Vibrational levels v = 0 to 7 of ⁶Li²⁰⁹Bi

The ³Σ⁻ state of ⁶Li²⁰⁹Bi, not rotating and with electron spin ignored, is modelled in cm⁻¹ on the whole line by

H = −2.883 d²/dx² + V, V = 13440y² + 400y⁴ − 300y⁵, y = 1 − e⁻ˣ < 1.

Here x = 1(r − 2.713) for a bond length r in Å, and the reduced mass 5.8468 u gives the kinetic coefficient K = 2.883. V was fitted to CCSD(T)/def2-TZVPP energies from 2.29 to 3.37 Å (rms error 3 cm⁻¹ about its unrounded minimum) and made to keep a single well outside that range; the rounded numbers define H.

Enclose the eigenvalues E₀ < … < E₇. Could a single Morse curve have these 8 levels? All claims are about this model, not about experiment.

Bounds, including derived ones and any figure marked "at least", are rounded outwards (lower ones down, upper ones up). Unless stated otherwise, widths and differences come from the printed numbers.

A lower bound on E₇ from a trial function needs one on E₈ first. The Morse curve M = 13500y² − 3 lies under V, since V − M ≈ 3 − 60y² + 400y⁴ − 300y⁵ is never negative for y ≤ 1 (Sturm's theorem). Its levels, 394.5656(v + ½) − 2.883(v + ½)² − 3, are lower bounds by the min–max principle: E₀ ≥ 193.5, E₁ ≥ 582.3, E₂ ≥ 965.3, E₃ ≥ 1342.6, E₄ ≥ 1714.1, E₅ ≥ 2079.8, E₆ ≥ 2439.8, E₇ ≥ 2794.0 and E₈ ≥ 3142.5.

As trial functions take φ_v = exp(−(67.954 − v)x − 68.47e⁻ˣ) L_v^(135.908 − 2v)(136.94e⁻ˣ), with L a Laguerre polynomial. They are the eigenfunctions of a Morse curve close to 13516(y − 0.000234)², and their mean energies ε and variances σ² are rational. Kato's inequalities, ε − σ²/(β − ε) ≤ E_v ≤ ε + σ²/(ε − α) for E_(v−1) ≤ α < ε < β ≤ E_(v+1), pass each level's best bound so far to its neighbour. Going down, the first step is 2796.56694 − 7.1477/(3142.5 − 2796.56694) for E₇. Going up from E₀ ≤ 196.1888, the first step is 584.35941 + 1.275/388.17061 for E₁.

v | ε | σ² | lower | upper
0 | 196.18873 | 0.6163 | 196.1871 | 196.1888
1 | 584.35941 | 1.275 | 584.3560 | 584.3627
2 | 966.99398 | 1.936 | 966.9888 | 966.9991
3 | 1344.07592 | 2.326 | 1344.0696 | 1344.0821
4 | 1715.58926 | 2.540 | 1715.5823 | 1715.5961
5 | 2081.51864 | 2.968 | 2081.5104 | 2081.5268
6 | 2441.84928 | 4.2354 | 2441.8373 | 2441.8611
7 | 2796.56694 | 7.1477 | 2796.5462 | 2796.5871

Lehmann's method uses all functions at once: if (H − λ)(H − 3142.5) is negative on a j-dimensional space, at least j levels lie between λ and 3142.5, and as at most 8 lie below that, E_(8−j) > λ. Take exp(−(60.954 + k)x − 68.47e⁻ˣ) for k = 0, …, N − 1, which span φ₀ to φ₇ at N = 8. With Ritz values from above, the widths for some of the levels, in parts per million of the fundamental (388.2 cm⁻¹), are as follows. The first row is the table above, and the others are taken before rounding. Only the first row's time includes optimizing the exponents.

functions | E₀ | E₁ | E₃ | E₅ | E₆ | E₇ | time
one each | 4.4 | 17 | 32 | 42 | 61 | 110 | 700 ms
N = 8 | <0.001 | 0.0051 | 0.54 | 4.9 | 13 | 50 | 10 ms
N = 12 | <0.001 | <0.001 | <0.001 | <0.001 | <0.001 | 0.032 | 10 ms
N = 16 | <0.001 | <0.001 | <0.001 | <0.001 | <0.001 | <0.001 | 20 ms

For v = 4, ε is provably below E_v (by 0.00024), so the mean alone would have been a false upper bound. The best of these enclosures for ⁶Li²⁰⁹Bi, rounded outwards, are:

v | E_v | E_v − 2E_(v−1) + E_(v−2)
0 | [196.18771, 196.18772] | –
1 | [584.35821, 584.35822] | –
2 | [966.99327, 966.99328] | [−5.53546, −5.53542]
3 | [1344.07583, 1344.07584] | [−5.55252, −5.55248]
4 | [1715.58950, 1715.58951] | [−5.56891, −5.56887]
5 | [2081.51853, 2081.51854] | [−5.58466, −5.58462]
6 | [2441.84778, 2441.84779] | [−5.59980, −5.59976]
7 | [2796.56276, 2796.56277] | [−5.61429, −5.61425]

A Morse spectrum has equal second differences, so these levels are not one. Extrapolating it from the lowest three gives 21E₂ − 35E₁ + 15E₀ for v = 7. That lies in [2797.13662, 2797.13733], and is too high by at least 0.57 cm⁻¹.

Gaps and ratios use the printed bounds unless stated. Intermediate decimals and uncertified values are each rounded from full precision.